Casimir inequalities for a spin-1 Heisenberg strip with three sites, one triangle and one square per cell

Each cell n ∈ ℤ has spins aₙ, bₙ and cₙ of length 1 (ħ = 1), and

H = Σₙ [3 (aₙ·bₙ + bₙ·cₙ + aₙ·cₙ) − 4 (cₙ·aₙ₊₁ + cₙ·aₙ₊₂)].

Bound the ground-state energy per cell, e, in exact rationals by adding angular momenta.

Bounds and percentage ranges are rounded outwards (lower ends down, upper ends up), but a fraction's decimal after ≈ is rounded to the nearest. The gap and percentages come from the printed bounds.

Averaged over n, let x = ⟨aₙ·bₙ + bₙ·cₙ⟩/2, y = ⟨aₙ·cₙ⟩, z = ⟨cₙ·aₙ₊₁⟩ and u = ⟨cₙ·aₙ₊₂⟩, so that e = 6x + 3y − 4z − 4u. A block here is two groups of spins, with one coupling inside each and one between them. The pairs in a group of total length A add up to [A(A + 1) − Σs(s + 1)]/2, and groups of lengths A ≥ B have a scalar product in [−B(A + 1), AB]. A block's lowest level, averaged over its images under the lattice's symmetries, is a linear inequality on the means, and a linear program combines these.

Single bonds give x ≥ −2, y ≥ −2, z ≤ 1 and u ≤ 1, so e ≥ −12 − 6 − 4 − 4 = −26.

Blocks of three spins:
- (a₁ + b₁ + c₁)² ≥ 0 puts its three pairs' sum at or above (0 − 3×2)/2, so 2x + y ≥ −3 (the last optimum had −6).
Then e = 3(2x + y) − 4z − 4u ≥ −9 − 4 − 4 = −17. An optimal point is x = −1, y = −1, z = 1, u = 1. Such blocks of four, five or six gain nothing in x, y, z and u alone.

Bring in the uncoupled p = ⟨aₙ·aₙ₊₁ + cₙ·cₙ₊₁⟩/2, which must cancel in the end:
- With a₁ + c₁ of length 0, 1 or 2, 2 b₁·(a₁ + c₁) + a₁·c₁ is at least 0 − 2 = −2, −4 − 1 = −5 or −6 + 1 = −5, so 4x + y ≥ −5.
- With a₁ + c₁ of length 0, 1 or 2, −2 a₂·(a₁ + c₁) + a₁·c₁ is at least 0 − 2 = −2, −2 − 1 = −3 or −4 + 1 = −3, so y − 2z − 2p ≥ −3.
- With a₂ + a₃ of length 0, 1 or 2, −2 c₁·(a₂ + a₃) + a₂·a₃ is at least 0 − 2 = −2, −2 − 1 = −3 or −4 + 1 = −3, so −2z − 2u + p ≥ −3.
Then e = (5/3)(2x + y) + (2/3)(4x + y) + (2/3)(y − 2z − 2p) + (4/3)(−2z − 2u + p) − (4/3)u ≥ −5 − 10/3 − 2 − 4 − 4/3 = −47/3 ≈ −15.6667. An optimal point is x = −1, y = −1, z = 2/3, u = 1, p = 1/3.

All two-group blocks of up to six among nine consecutive spins (ordered a₁, b₁, c₁, a₂, …), with 16 unknowns, stay at −47/3. The uncoupled p was picked with hindsight, by trying subsets of the means in this program's certificate.

From above, take products of blocks in which two groups at full length are coupled to their least total spin. The projection theorem gives the moments, and a bond between blocks has their product. Periods of 1, 2 and 3 cells were searched.
- Single spins, repeated every cell: point a₁, c₁ up and b₁ down. Then x = −1, y = 1, z = 1 and u = 1, so e ≤ −11.
- Pairs: nothing lower was found.
- Up to five spins, repeated every two cells: couple c₁ + a₂ + c₂ + a₃ (spin 4) with b₂ to total spin 3, pointing up, so that, for example, ⟨c₁·b₂⟩ = −5/4, ⟨cᶻ₁⟩ = 15/16 and ⟨bᶻ₂⟩ = −3/4; point b₁ down. Then x = (−2×15/16 − 2×5/4)/4 = −35/32, y = (225/256 + 1)/2 = 481/512, z = 1 and u = (1 + 225/256)/2 = 481/512, so e ≤ −5889/512 ≈ −11.5020.

Numerically, locally translation-invariant density matrices on 7 spins certify e ≥ −13.465 (0.8 s for the best cluster tried), and a matrix-product state of bond dimension 32 certifies e ≤ −12.917 (3 s). The gap between the rational bounds −47/3 and −5889/512 is 4.16, about 32% of |e| ≈ 12.917. By the numerical bounds, the rational lower bound's own error is 52 to 67% of that gap.

The matrix-product state has x = −1.134, y = 0.241, z = 0.817, u = 0.892 and p = 0.635 (uncertified). Its excess over −47/3 is the sum of each inequality's slack times its multiplier:

inequality | slack | multiplier | product
2x + y ≥ −3 | 0.973 | 5/3 | 1.622
4x + y ≥ −5 | 0.705 | 2/3 | 0.470
y − 2z − 2p ≥ −3 | 0.337 | 2/3 | 0.225
−2z − 2u + p ≥ −3 | 0.217 | 4/3 | 0.289
u ≤ 1 | 0.108 | 4/3 | 0.144

These products, from the rounded means, add up to 2.750.